Laser alignment of 4-chloroaniline at 10 GW/cm²

Treat 4-chloroaniline (SMILES Nc1ccc(Cl)cc1) as a rigid rotor with polarizabilities 20.5, 13.93 and 8.31 Å³ along its principal axes of inertia a, b and c (B3LYP/def2-SVPD), in a linearly polarized, nonresonant laser. With no angular momentum about the polarization, a state is a function of the polarization's direction n = (x, y, z) in that frame. In GHz, with L = −i n×∇ on the unit sphere, rounded rotational constants, a coupling of 0.3163 per Å³·GW/cm² and an isotropic shift dropped,

H = 5.58 L_x² + 0.963 L_y² + 0.822 L_z² − 38.6x² − 17.8y².

Ignoring nuclear spin, bound the ground level E, the distance δ to the lowest level that is odd under n → −n, and the alignment ⟨x²⟩. All claims are about this model, not about experiment.

Bounds, including derived ones, are rounded outwards (lower ones down, upper ones up). Percentages come from the printed numbers.

Write X = x², Y = y² and Z = z², so that X + Y + Z = 1. Since ‖(iL_x − w·yz)ψ‖² ≥ 0, L_x² ≥ w(Z − Y) − w²YZ for any real w, and cyclically for the other axes. The choices w = (−0.71, 5.5, −4.79) give

5.58 L_x² ≥ −3.9618(Z − Y) − 2.812878YZ,
0.963 L_y² ≥ 5.2965(X − Z) − 29.13075ZX,
0.822 L_z² ≥ −3.93738(Y − X) − 18.8600502XY,

so H ≥ U ≈ −29.3661X − 17.7756Y − 9.2583Z − 2.8129YZ − 29.1308ZX − 18.8601XY. A quadratic on a triangle is lowest at a corner, or at a stationary point of an edge or of the inside. The corners give −29.3661, −17.7756 and −9.2583, and the stationary points −30.0648 at (0.845, 0, 0.155), −30.0666 at (0.807, 0.193, 0) and −30.0787 at (0.822, 0.102, 0.076). Hence E ≥ −30.079, where the potential alone gives −38.6.

The table shows what each square is worth, with the other w's optimized again. If the w's add to zero, U is the local energy of the exponential of a quadratic form, as in Barta's method. Slack is the distance to the best upper bound below, −29.284586805, relative to the zero-point energy 9.32.

choice | bound | slack
all three free | −30.079 | 8.5%
sum zero: (−0.71, 5.5, −4.79) | −30.079 | 8.5%
without 5.58 L_x² | −30.162 | 9.4%
without 0.963 L_y² | −33.33 | 43%
without 0.822 L_z² | −32.18 | 31%

Here the third free parameter gains almost nothing over Barta's form.

From above, |x|⁴ has ⟨x²⟩ = 9/11 and energy 1.785·16/7 − 38.6·9/11 − 17.8/11, so E ≤ −29.120, too high by 1.8% of the zero-point energy. To converge, keep the spherical harmonics of one parity up to degree J (Ritz's upper bound), and among the rest replace the potential by −38.6. That lowers H and leaves only degree J + 2 coupled, while higher degrees lie above 0.822(J + 4)(J + 5) − 38.6.

J (even, odd) | E | odd level | δ | time
0, 1 | [−38, −18] | [−34.5, −24.9] | [−17, 14] | 10 ms
2, 3 | [−31.2, −27.8] | [−29.63, −28.87] | [−1.9, 2.4] | 10 ms
4, 5 | [−29.34, −29.19] | [−29.282, −29.261] | [−0.10, 0.08] | 20 ms
6, 7 | [−29.2851, −29.2828] | [−29.27578, −29.27554] | [0.0070, 0.0096] | 20 ms
8, 9 | [−29.284590, −29.284571] | [−29.2757308, −29.2757294] | [0.008840, 0.008861] | 30 ms
10, 11 | [−29.284586879, −29.284586805] | [−29.275730561, −29.275730556] | [0.00885624, 0.00885633] | 40 ms

This passes the three squares at J = 4. Without the laser δ would be 1.785, so it is now 0.0050 of that. E is concave in the coefficient 38.6 of −x², with slope −⟨x²⟩. It is at least −28.95583 at 38.2 and −29.61389 at 39, and at most −29.28458 midway. So (−28.95583 + 29.28458)/0.4 ≤ ⟨x²⟩ ≤ (−29.28458 + 29.61389)/0.4, and the a axis of 4-chloroaniline has 0.8218 ≤ ⟨x²⟩ ≤ 0.8233. The last Ritz state has means (0.823, 0.094, 0.083) for (X, Y, Z), uncertified.

Gaps and ratios use the printed bounds unless stated. Intermediate decimals and uncertified values are each rounded from full precision.